Three lower bounds compared for a quadratic-plus-quartic potential in three dimensions

(a) A particle in three dimensions has H = −∇² + V with V = r⁴/5 + r²/2 (ħ²/2m = 1). E₀ is its lowest energy. Bound E₀ by a solvable potential, by a factorization and by Temple's inequality.
(b) As in (a), with V = r⁴/5 + r².

Bounds are rounded outwards (lower ones down, upper ones up), and energy variances are rounded up. Gaps, percentages and ratios of misses come from the rounded numbers as printed.

(a) The ground state has no node, so work among radial states. Here ∇²ψ = ψ″ + 2ψ′/r, with weight r².

The harmonic potential V₀ = r² has levels eₙ = 4n + 3. Since
  V − V₀ + 5/16 = r⁴/5 − r²/2 + 5/16 = (1/5)(r² − 5/4)² ≥ 0
min–max gives E₀ ≥ 3 − 5/16 = 43/16.

For real W(r), integrating ‖ψ′ + Wψ‖² by parts gives H = A†A + U, with A = d/dr + W and U = V + div W − W², where div W = W′ + 2W/r (it is enough to treat ψ that vanish near r = 0). As A†A ≥ 0, E₀ ≥ inf U, and a number lies under U if the difference can be written with no negative term. With W = br² + ar, U = (1/5 − b²)r⁴ − 2abr³ + (1/2 − a²)r² + 4br + 3a, and inf U is largest near a = 0.943 and b = 0.121. For W = r²/8 + 15r/16,
  div W = r/2 + 45/16 and W² = r⁴/64 + 15r³/64 + 225r²/256
  U = 59r⁴/320 − 15r³/64 − 97r²/256 + r/2 + 45/16
  U − 45/16 = 59r⁴/320 − 15r³/64 − 97r²/256 + r/2 = r(r − 3/2)²(59r/320 + 191/2720) + (169/680)r(r − 61/52)² ≥ 0
so E₀ ≥ 45/16 > 2.812.

Let E₁ be the next level in this sector. The harmonic potential V₀ = 16r²/9 has levels eₙ = (4/3)(4n + 3). Since
  V − V₀ + 20/9 = r⁴/5 − 23r²/18 + 20/9 = (1/5)(r² − 10/3)² + r²/18 ≥ 0
min–max gives E₁ ≥ 28/3 − 20/9 = 64/9. If E₁ ≥ ρ, then (H − E₀)(H − ρ) ≥ 0, so a state of mean energy η < ρ and variance σ² gives Temple's bounds η − σ²/(ρ − η) ≤ E₀ ≤ η.

For ψ = φ = e^(−3r²/5), (H − 18/5)ψ = (r⁴/5 − 47r²/50)φ. Averaging over the normalized φ², ⟨rⁿ⁺²⟩/⟨rⁿ⟩ = 5(n + 3)/12, so ⟨r²⟩ = 5/4, ⟨r⁴⟩ = 125/48, ⟨r⁶⟩ = 4375/576 and ⟨r⁸⟩ = 21875/768. Then
  (ψ, (H − 18/5)ψ) = ⟨r⁴/5 − 47r²/50⟩ = 25/48 − 47/40 = −157/240
  ‖(H − 18/5)ψ‖² = ⟨r⁸/25 − 47r⁶/125 + 2209r⁴/2500⟩ = 875/768 − 1645/576 + 2209/960 = 6733/11520
so η = 18/5 − 157/240 = 707/240 and σ² = 6733/11520 − (157/240)² = 1127/7200. Thus E₀ ≥ 707/240 − (1127/7200)/(64/9 − 707/240) > 2.908.

So 2.908 ≤ E₀ ≤ 2.946, a gap of 1.3% of the zero-point energy. Numerically (uncertified) E₀ ≈ 2.9299. On the same scale the lower bounds 2.687, 2.812 and 2.908 miss it by 8.3%, 4.0% and 0.75%, and the upper by 0.55%. Here Temple's inequality comes 0.1179/0.0219 ≈ 5.4 times closer than the factorization.

(b) The harmonic potential V₀ = 25r²/16 has levels eₙ = (5/4)(4n + 3). Since
  V − V₀ + 2/5 = r⁴/5 − 9r²/16 + 2/5 = (1/5)(r² − 45/32)² + 23/5120 ≥ 0
min–max gives E₀ ≥ 15/4 − 2/5 = 67/20.

With W = br² + ar, U = (1/5 − b²)r⁴ − 2abr³ + (1 − a²)r² + 4br + 3a, and inf U is largest near a = 1.15 and b = 0.0982. For W = 9r²/80 + 23r/20,
  div W = 9r/20 + 69/20 and W² = 81r⁴/6400 + 207r³/800 + 529r²/400
  U = 1199r⁴/6400 − 207r³/800 − 129r²/400 + 9r/20 + 69/20
  U − 69/20 = r(r − 4/3)²(1199r/6400 + 607/2640) + (3/275)r(r − 35/18)² ≥ 0
so E₀ ≥ 69/20 = 3.45.

The harmonic potential V₀ = 9r²/4 has levels eₙ = (3/2)(4n + 3). Since
  V − V₀ + 2 = r⁴/5 − 5r²/4 + 2 = (1/5)(r² − 25/8)² + 3/64 ≥ 0
min–max gives E₁ ≥ 21/2 − 2 = 17/2.

For ψ = φ = e^(−7r²/10), (H − 21/5)ψ = (r⁴/5 − 24r²/25)φ. Averaging over the normalized φ², ⟨rⁿ⁺²⟩/⟨rⁿ⟩ = 5(n + 3)/14, so ⟨r²⟩ = 15/14, ⟨r⁴⟩ = 375/196, ⟨r⁶⟩ = 1875/392 and ⟨r⁸⟩ = 84375/5488. Then
  (ψ, (H − 21/5)ψ) = ⟨r⁴/5 − 24r²/25⟩ = 75/196 − 36/35 = −633/980
  ‖(H − 21/5)ψ‖² = ⟨r⁸/25 − 48r⁶/125 + 576r⁴/625⟩ = 3375/5488 − 90/49 + 432/245 = 14859/27440
so η = 21/5 − 633/980 = 3483/980 and σ² = 14859/27440 − (633/980)² < 0.125. Thus E₀ ≥ 3483/980 − 0.125/(17/2 − 3483/980) > 3.5288.

So 3.5288 ≤ E₀ ≤ 3.5541, a gap of 0.71% of the zero-point energy. Numerically (uncertified) E₀ ≈ 3.53901. On the same scale the lower bounds 3.3500, 3.4500 and 3.5288 miss it by 5.3%, 2.5% and 0.29%, and the upper by 0.43%. Here Temple's inequality comes 0.08901/0.01021 ≈ 8.7 times closer than the factorization.